Casimir inequalities for a spin-1 Heisenberg strip with three sites, one triangle and two squares per cell

Each cell n ∈ ℤ has spins aₙ, bₙ and cₙ of length 1 (ħ = 1), and

H = Σₙ [aₙ·bₙ + bₙ·cₙ + aₙ·cₙ + bₙ·bₙ₊₁ + cₙ·aₙ₊₁ + cₙ·aₙ₊₂].

Bound the ground-state energy per cell, e, in exact rationals by adding angular momenta.

Bounds and percentage ranges are rounded outwards (lower ends down, upper ends up), but a fraction's decimal after ≈ is rounded to the nearest. The gap and percentages come from the printed bounds.

Averaged over n, let x = ⟨aₙ·bₙ + bₙ·cₙ⟩/2, y = ⟨aₙ·cₙ⟩, z = ⟨bₙ·bₙ₊₁⟩, u = ⟨cₙ·aₙ₊₁⟩ and v = ⟨cₙ·aₙ₊₂⟩, so that e = 2x + y + z + u + v. A block here is two groups of spins, with one coupling inside each and one between them. The pairs in a group of total length A add up to [A(A + 1) − Σs(s + 1)]/2, and groups of lengths A ≥ B have a scalar product in [−B(A + 1), AB]. A block's lowest level, averaged over its images under the lattice's symmetries, is a linear inequality on the means, and a linear program combines these.

Single bonds give x ≥ −2, y ≥ −2, z ≥ −2, u ≥ −2 and v ≥ −2, so e ≥ −4 − 2 − 2 − 2 − 2 = −12.

Blocks of three spins:
- (a₁ + b₁ + c₁)² ≥ 0 puts its three pairs' sum at or above (0 − 3×2)/2, so 2x + y ≥ −3 (the last optimum had −6).
- b₂·(b₁ + b₃) ≥ −1×(2 + 1), so z ≥ −3/2 (was −2).
- c₁·(a₂ + a₃) ≥ −1×(2 + 1), so u + v ≥ −3 (was −4).
Then e = (2x + y) + z + (u + v) ≥ −3 − 3/2 − 3 = −15/2 = −7.5. An optimal point is x = −1, y = −1, z = −3/2, u = −1, v = −2. Such blocks of four, five or six gain nothing in x, y, z, u and v alone.

Bring in the uncoupled p = ⟨bₙ·aₙ₊₁ + cₙ·bₙ₊₁⟩/2, which must cancel in the end:
- With a₁ + c₁ of length 0, 1 or 2, b₁·(a₁ + c₁) + 2 a₁·c₁ is at least 0 − 4 = −4, −2 − 2 = −4 or −3 + 2 = −1, so x + y ≥ −2.
- (b₁ + c₁ + a₂ + b₂)² ≥ 0 puts its six pairs' sum at or above (0 − 4×2)/2, so 2x + z + u + 2p ≥ −4.
- c₁·(a₁ + a₂ + a₃) ≥ −1×(3 + 1), so y + u + v ≥ −4.
- With c₁ + a₃ of length 0, 1 or 2, −b₂·(c₁ + a₃) + c₁·a₃ is at least 0 − 2 = −2, −1 − 1 = −2 or −2 + 1 = −1, so v − 2p ≥ −2.
Then e = (2/3)(x + y) + (2/3)(2x + z + u + 2p) + (1/3)(y + u + v) + (1/3)z + (2/3)(v − 2p) ≥ −4/3 − 8/3 − 4/3 − 1/2 − 4/3 = −43/6 ≈ −7.1667. An optimal point is x = −5/6, y = −7/6, z = −3/2, u = −3/2, v = −4/3, p = 1/3.

Bring in the uncoupled q = ⟨aₙ·aₙ₊₁ + cₙ·cₙ₊₁⟩/2, r = ⟨bₙ·aₙ₊₂ + cₙ·bₙ₊₂⟩/2 and t = ⟨aₙ·aₙ₊₂ + cₙ·cₙ₊₂⟩/2, which must cancel in the end:
- With b₁ + c₁ of length 0, 1 or 2, (b₁ + c₁)·(a₁ + b₂ + a₃) + 2 b₁·c₁ is at least 0 − 4 = −4, −4 − 2 = −6 or −8 + 2 = −6, so 3x + y + z + v + p + r ≥ −6.
- With a₁ + b₁ + a₂ + a₃ of length 0, 1, 2, 3 or 4, 3 c₁·(a₁ + b₁ + a₂ + a₃) + a₁·b₁ + a₁·a₂ + a₁·a₃ + b₁·a₂ + b₁·a₃ + a₂·a₃ is at least −4, −9, −10, −10 or −9, so 4x + 3y + 3u + 3v + p + 2q + r + t ≥ −10.
- With b₁ + b₂ and c₁ + a₂ of lengths (0, 0), (0, 1), (0, 2), (1, 0), (1, 1), (1, 2), (2, 0), (2, 1) or (2, 2), 2 (b₁ + b₂)·(c₁ + a₂) + 3 b₁·b₂ + c₁·a₂ is at least −8, −7, −5, −5, −8, −8, 1, −4 or −8, so 4x + 3z + u + 4p ≥ −8.
- With b₁ + a₂ + b₂ of length 0, 1, 2 or 3, −a₃·(b₁ + a₂ + b₂) + b₁·a₂ + b₁·b₂ + a₂·b₂ is at least 0 − 3 = −3, −1 − 2 = −3, −2 + 0 = −2 or −3 + 3 = 0, so x + z − q − r ≥ −3.
- With a₁ + b₁ of length 0, 1 or 2, −2 a₂·(a₁ + b₁) + a₁·b₁ is at least 0 − 2 = −2, −2 − 1 = −3 or −4 + 1 = −3, so x − 2p − 2q ≥ −3.
- With a₁ + b₁ and a₂ + a₃ of lengths (0, 0), (0, 1), (0, 2), (1, 0), (1, 1), (1, 2), (2, 0), (2, 1) or (2, 2), −3 (a₁ + b₁)·(a₂ + a₃) + 3 a₁·b₁ + a₂·a₃ is at least −8, −7, −5, −5, −7, −8, 1, −4 or −8, so 3x − 3p − 2q − 3r − 3t ≥ −8.
- a₁·a₃ ≤ 1×1, so t ≤ 1.
Then e = (2/77)(3x + y + z + v + p + r) + (25/77)(4x + 3y + 3u + 3v + p + 2q + r + t) + (2/77)(4x + 3z + u + 4p) + (18/77)(x + z − q − r) + (13/77)(x − 2p − 2q) + (3/77)(3x − 3p − 2q − 3r − 3t) + (51/77)z − (16/77)t ≥ −12/77 − 250/77 − 16/77 − 54/77 − 39/77 − 24/77 − 153/154 − 16/77 = −975/154 ≈ −6.3312. An optimal point is x = −76/77, y = −10/11, z = −3/2, u = −163/154, v = −137/154, p = 29/77, q = 97/154, r = −9/77, t = 1.

All two-group blocks of up to six among nine consecutive spins (ordered a₁, b₁, c₁, a₂, …), with 16 unknowns, give e ≥ −6.0658 from 14 inequalities, a separate certificate that is not printed. The uncoupled p, q, r and t were picked with hindsight, by trying subsets of the means in this program's certificate.

From above, take products of blocks in which two groups at full length are coupled to their least total spin. The projection theorem gives the moments, and a bond between blocks has their product. Periods of 1, 2 and 3 cells were searched.
- Single spins, repeated every two cells: point a₁, a₂, b₂ up and b₁, c₁, c₂ down. Then x = (−2×1 + 2×1)/4 = 0, y = −1, z = −1, u = −1 and v = −1, so e ≤ −4.
- Pairs: nothing lower was found.
- Up to four spins, repeated every two cells: couple a₁ + a₂ (spin 2) with c₁ to total spin 1, pointing up, so that, for example, ⟨a₁·c₁⟩ = −3/2, ⟨aᶻ₁⟩ = 3/4 and ⟨cᶻ₁⟩ = −1/2; likewise c₂ + b₃ with b₂, pointing down. Then x = (−9/16 + 2×3/8 − 3/2)/4 = −21/64, y = (−3/2 − 9/16)/2 = −33/32, z = (−3/8 − 3/2)/2 = −15/16, u = (−3/2 − 9/16)/2 = −33/32 and v = (−3/8 − 9/16)/2 = −15/32, so e ≤ −33/8 = −4.125.

Numerically, weighted clusters of 8 spins certify e ≥ −5.937 (0.2 s for the best cluster tried), and a matrix-product state of bond dimension 32 certifies e ≤ −5.414 (1 s). The gap between the rational bounds −6.0658 (from all two-group blocks) and −33/8 is 1.94, about 36% of |e| ≈ 5.414. By the numerical bounds, the rational lower bound's own error is 6 to 34% of that gap.

The matrix-product state has x = −0.332, y = −1.024, z = −1.299, u = −1.348, v = −1.078, p = 0.232, q = 0.805, r = −0.117 and t = 0.706 (uncertified). Its excess over −975/154, which includes its own error, is the sum of each inequality's slack times its multiplier:

inequality | slack | multiplier | product
3x + y + z + v + p + r ≥ −6 | 1.718 | 2/77 | 0.045
4x + 3y + 3u + 3v + p + 2q + r + t ≥ −10 | 0.753 | 25/77 | 0.244
4x + 3z + u + 4p ≥ −8 | 2.355 | 2/77 | 0.061
x + z − q − r ≥ −3 | 0.681 | 18/77 | 0.159
x − 2p − 2q ≥ −3 | 0.594 | 13/77 | 0.100
3x − 3p − 2q − 3r − 3t ≥ −8 | 2.931 | 3/77 | 0.114
z ≥ −3/2 | 0.201 | 51/77 | 0.133
t ≤ 1 | 0.294 | 16/77 | 0.061

These products, from the rounded means, add up to 0.917.

With coupling J on the v bonds, e = 2x + y + z + u + Jv. Leaving out the uncoupled pairs, the inequalities above give:

J | optimal x, y, z, u, v | e ≥
0 to 1 | −1, −1, −3/2, −2, −1 | −13/2 − J
1 to 4 | −1, −1, −3/2, −1, −2 | −11/2 − 2J